Torsional levels of 2-chloro-1,3-butadiene

Let φ be the C–C–C–C dihedral angle of 2-chloro-1,3-butadiene (SMILES C=CC(=C)Cl). In cm⁻¹, on 2π-periodic functions,

H = −(d/dφ)F(d/dφ) + V, F = 1.64 − 0.08 cos φ + 0.25 cos 2φ,
V = 1273 + 156 cos φ − 681 cos 2φ + 475 cos 3φ + 65 cos 4φ + 26 cos 5φ.

V was fitted to MP2/def2-TZVP energies along a relaxed scan (rms error 10 cm⁻¹), and F to the inverse reduced moment of inertia; the rounded numbers define H. Let E₀ < E₁ < … be the levels whose states are even in φ. Bound the ground level E₀ and the spacings above it, and find what they prove about the shape of 2-chloro-1,3-butadiene. All claims are about this model, not about experiment.

Bounds, including derived ones, the tabulated min U and any figure marked "at least", are rounded outwards (lower ones down, upper ones up). Percentages come from the printed numbers.

Between 0° and 180°, V peaks at 0° (1314.0) and 104° (2166.3). The well at 41° has V = 951.06 and V″ = 4133.1, so its harmonic quantum is √(2·1.6181·4133.1) = 115.65 and its harmonic ground level 1008.89. The well at 180° has V = 0.00 and V″ = 6765.0, so its harmonic quantum is √(2·1.9700·6765.0) = 163.26 and its harmonic ground level 81.63.

For any S(φ), Barta's inequality with exp S gives E₀ ≥ min U, where U = V − (FS′)′ − FS′². A cosine series S makes U a polynomial in cos φ, whose minimum is checked by Sturm's theorem.

S = −31.5 cos φ gives U ≈ 521.4 + 128.1 cos φ + 11.1 cos 2φ + 443.3 cos 3φ + 127.0 cos 4φ + 26.0 cos 5φ, with the minima 67.8 at 55° and 62.1 at 180°.

S = −34.56 cos φ + 1.545 cos 2φ gives a U with the minima 81.032 at 59° and 80.191 at 174°.

S = −35.39491 cos φ + 2.154055 cos 2φ + 0.359054 cos 3φ gives a U with the minima 80.33731 at 67°, 80.33591 at 169° and 80.33590 at 180°.

cosines in S | best min U found | distance to the upper bound 80.337601, relative to the zero-point energy 80.3 | time
1 | 62.0 | 23% | 80 ms
2 | 80.19 | 0.18% | 100 ms
3 | 80.3358 | 0.0022% | 200 ms
4 | 80.337589 | 1.5×10⁻⁵% | 300 ms

Excited levels need another argument. Keep cos mφ for m ≤ M. Within the omitted waves H ≥ 1.38m², and only the first 5 of them couple back, so a finite matrix bounds every level from below. That floor passes E₄ only from m ≈ √(1007/1.38) = 27.0. The upper ends are Ritz values, and the results after this table use M = 42. Rows that would repeat the one above are left out.

M | E₀ | E₄ | time
6 | [−211, 155] | [166, 1394] | 7 ms
12 | [−26, 85] | [352, 1123] | 10 ms
18 | [80.09, 80.40] | [578, 1113] | 20 ms
24 | [80.33735, 80.33774] | [858, 1008] | 20 ms
30 | [80.337600, 80.337601] | [1007.269441, 1007.269442] | 30 ms

In this table Barta's bound with 4 cosines is passed at M = 30. The lowest harmonic level, 81.63, is too high by at least 1.2.

With E₁ in [394.4102, 394.4103], the spacing E₁ − E₀ is 314.07 to 314.08. The same truncation works in the other sector, where the bounds are subtracted before rounding. Among sin mφ, the lowest level is 159.13 to 159.14 above E₀. E₀ is about 1233.7 below the lowest peak, at 0°.

Which levels belong to the well at 41°? A Ritz vector's residual, over the certified distance to the neighbouring levels, bounds the error in any probability (Davis–Kahan), here by 0.0001. The weights from 0° to 104°, with its symmetric images, are:

level | energy | weight
E₀ | [80.337600, 80.337601] | ≤ 0.001
E₁ | [394.4102, 394.4103] | ≤ 0.001
E₂ | [691.4761, 691.4762] | ≤ 0.001
E₃ | [970.9739, 970.9740] | ≤ 0.001
E₄ | [1007.269441, 1007.269442] | ≥ 0.999

So E₄ is the first of these levels to lie mostly in that range, and it is below the well's rim, 2166.3. That conformer of 2-chloro-1,3-butadiene is 926.93 to 926.94 cm⁻¹ above the ground level. Against the well at 180°, the minima alone would say 951.06, and the harmonic levels 927.26.

Gaps and ratios use the printed bounds unless stated. Intermediate decimals and uncertified values are each rounded from full precision.